A conformal image of the disc, of degree 8

The region is the image of |z| < 1 under f = z + z²/20 + z⁴/10 − z⁵/50 + z⁶/60 − 3z⁸/80. Bound the lowest eigenvalue λ of the continuum −∇² with a hard wall.

Bounds are rounded outwards (lower ones down, upper ones up). Gaps and percentages come from the printed bounds.

Here f′ = 1 + z/10 + 2z³/5 − z⁴/10 + z⁵/10 − 3z⁷/10, and 1/10 + 2/5 + 1/10 + 1/10 + 3/10 ≤ 1, so Re f′ > 0 and f is one-to-one. Pulled back to the disc, with z = r exp(iθ), the problem is −∇²ψ = λ|f′|²ψ. The area is π(1 + 1/200 + 1/25 + 1/500 + 1/600 + 9/800) ≤ 1.05992π, so with j = 2.4048255…, Faber–Krahn gives λ ≥ j²/1.05992 ≥ 5.456. The trial state 1 − r² gives λ ≤ 1/(1/6 + 1/2400 + 1/750 + 1/21000 + 1/33600 + 1/8000) ≤ 5.931. The torsion function solves −∇²w₁ = |f′|² term by term:

source | term of w₁ | ∫source×w₁/π
1 | (1 − r²)/4 | 0.12787
r²/100 | (1 − r⁴)/1600 | 0.00043
4r⁶/25 | (1 − r⁸)/400 | 0.00207
r⁸/100 | (1 − r¹⁰)/10000 | 0.00009
r¹⁰/100 | (1 − r¹²)/14400 | 0.00006
9r¹⁴/100 | 9(1 − r¹⁶)/25600 | 0.00033
r/5 × cos θ | (r − r³)/40 × cos θ | 0.00038
−2r⁷/25 × cos θ | −(r − r⁹)/1000 × cos θ | −0.00003
−r⁹/50 × cos θ | −(r − r¹¹)/6000 × cos θ | −0.00001
2r⁴/25 × cos 2θ | (r² − r⁶)/400 × cos 2θ | 0.00001
2r⁸/25 × cos 2θ | (r² − r¹⁰)/1200 × cos 2θ | 0.00001
−3r¹²/50 × cos 2θ | −(r² − r¹⁴)/3200 × cos 2θ | −2×10⁻⁶
4r³/5 × cos 3θ | (r³ − r⁵)/20 × cos 3θ | 0.00100
−r⁵/50 × cos 3θ | −(r³ − r⁷)/2000 × cos 3θ | −0.00002
3r¹¹/50 × cos 3θ | 3(r³ − r¹³)/8000 × cos 3θ | 0.00002
−r⁴/5 × cos 4θ | −(r⁴ − r⁶)/100 × cos 4θ | 0.00005
r⁶/50 × cos 4θ | (r⁴ − r⁸)/2400 × cos 4θ | −3×10⁻⁶
−6r¹⁰/25 × cos 4θ | −3(r⁴ − r¹²)/1600 × cos 4θ | 0.00002
r⁵/5 × cos 5θ | (r⁵ − r⁷)/120 × cos 5θ | 0.00002
−3r⁸/50 × cos 6θ | −3(r⁶ − r¹⁰)/3200 × cos 6θ | 7×10⁻⁷
−3r⁷/5 × cos 7θ | −3(r⁷ − r⁹)/160 × cos 7θ | 0.00008

The last column adds up to m₁ ≤ 0.13238. The disc with the same torsional rigidity πm₁ has a lower level (Kohler-Jobin), so λ ≥ j²/√(8m₁) ≥ 5.6196. Iterate −∇²wₙ₊₁ = |f′|²wₙ exactly, with mₙ = ∫|f′|²wₙ/π and m₀ = area/π. Then wₙ has the energy m₂ₙ₋₁/m₂ₙ, an upper bound, and the variance m₂ₙ₋₂/m₂ₙ − (m₂ₙ₋₁/m₂ₙ)². From below, Payne–Rayner's (∫ψ)² ≥ (4π/λ)∫ψ² gives λ²ⁿ⁺¹ ≥ 4/m₂ₙ, and Temple can use λ₂ ≥ 10.9, twice Faber–Krahn's bound (Krahn–Szegő).

n | m₂ₙ₋₁ | m₂ₙ | variance | Payne–Rayner | Temple | upper | Temple's gap/upper | time so far
1 | 0.13237937 | 0.022274815 | 12.264 | 5.6417 | 3.468 | 5.9431 | 42% | 5 ms
2 | 0.0038764243 | 0.00067848183 | 0.19 | 5.6768 | 5.677 | 5.714 | 0.65% | 40 ms
3 | 0.00011888273 | 2.0834986×10⁻⁵ | 0.0070 | 5.6852 | 5.7045 | 5.70592 | 0.025% | 0.1 s

The best mixtures of the first two, three and four iterates put λ in [5.689, 5.707], [5.705554, 5.705609] and [5.705605, 5.705606]. Against the last upper bound, Faber–Krahn is 4.4% too low, and Kohler-Jobin 1.5%.